Torsional levels of propiolic acid

Let φ be the O–C–O–H dihedral angle of propiolic acid (SMILES C#CC(=O)O). In cm⁻¹, on 2π-periodic functions,

H = −F d²/dφ² + V, F = 21.4, V = 2363 − 430 cos φ − 1830 cos 2φ − 103 cos 3φ.

V was fitted to MP2/def2-TZVPP energies along a relaxed scan (rms error 10 cm⁻¹), and F to the inverse reduced moment of inertia; the rounded numbers define H. Let E₀ < E₁ < … be the levels whose states are even in φ. Bound the ground level E₀ and the spacings above it, and find what they prove about the shape of propiolic acid. All claims are about this model, not about experiment.

Bounds, including derived ones, the tabulated min U and any figure marked "at least", are rounded outwards (lower ones down, upper ones up). Percentages come from the printed numbers.

Between 0° and 180°, V peaks at 91° (4194.0). The well at 0° has V = 0.00 and V″ = 8677.0, so its harmonic quantum is √(2·21.4·8677.0) = 609.41 and its harmonic ground level 304.71. The well at 180° has V = 1066.00 and V″ = 5963.0, so its harmonic quantum is √(2·21.4·5963.0) = 505.19 and its harmonic ground level 1318.60.

For any S(φ), Barta's inequality with exp S gives E₀ ≥ min U, where U = V − 21.4(S″ + S′²). A cosine series S makes U a polynomial in cos φ, whose minimum is checked by Sturm's theorem.

S = 13.47 cos φ gives U ≈ 421.6 − 141.7 cos φ + 111.4 cos 2φ − 103.0 cos 3φ, with the minima 288.3 at 0° and 288.5 at 103°.

S = 13.377974 cos φ + 0.14547 cos 2φ gives a U with the minima 298.74088 at 0° and 298.74086 at 19°.

S = 13.4339782 cos φ + 0.12298438 cos 2φ + 0.00378021 cos 3φ gives a U with the minima 298.742631 at 8° and 298.742632 at 25°.

cosines in S | best min U found | distance to the upper bound 298.742726, relative to the zero-point energy 299 | time
1 | 288.2 | 3.5% | 80 ms
2 | 298.7408 | 0.00064% | 100 ms
3 | 298.742630 | 3.2×10⁻⁵% | 200 ms

Excited levels need another argument. Keep cos mφ for m ≤ M. Within the omitted waves H ≥ 21.4m², and only the first 3 of them couple back, so a finite matrix bounds every level from below. That floor passes E₁ only from m ≈ √(1314/21.4) = 7.8. The upper ends are Ritz values, and the results after this table use M = 24. Rows that would repeat the one above are left out.

M | E₀ | E₁ | time
4 | [−117, 432] | [405, 1387] | 5 ms
8 | [292.4, 302.4] | [1065, 1315] | 7 ms
12 | [298.732, 298.759] | [1313.8554, 1313.8587] | 10 ms
16 | [298.742721, 298.742739] | [1313.857147, 1313.857148] | 10 ms
20 | [298.742725, 298.742726] | [1313.857147, 1313.857148] | 20 ms

In this table Barta's bound with 3 cosines is passed at M = 16. The lowest harmonic level, 304.71, is too high by at least 5.9.

With E₁ in [1313.857147, 1313.857148], the spacing E₁ − E₀ is 1015.1 to 1015.2. The same truncation works in the other sector, where the bounds are subtracted before rounding. Among sin mφ, the lowest level is 585.09 to 585.10 above E₀. E₀ is about 3895.3 below the lowest peak, at 91°.

Which levels belong to the well at 180°? A Ritz vector's residual, over the certified distance to the neighbouring levels, bounds the error in any probability (Davis–Kahan), here by 5×10⁻⁸. The weights from 91° to 180°, with its symmetric images, are:

level | energy | weight
E₀ | [298.742725, 298.742726] | ≤ 0.001
E₁ | [1313.857147, 1313.857148] | ≥ 0.999

So E₁ is the first of these levels to lie mostly in that range, and it is below the well's rim, 4194.0. That conformer of propiolic acid is 1015.1 to 1015.2 cm⁻¹ above the ground level. Against the well at 0°, the minima alone would say 1066.00, and the harmonic levels 1013.89.

Gaps and ratios use the printed bounds unless stated. Intermediate decimals and uncertified values are each rounded from full precision, but the harmonic levels and the differences between wells use the printed ones.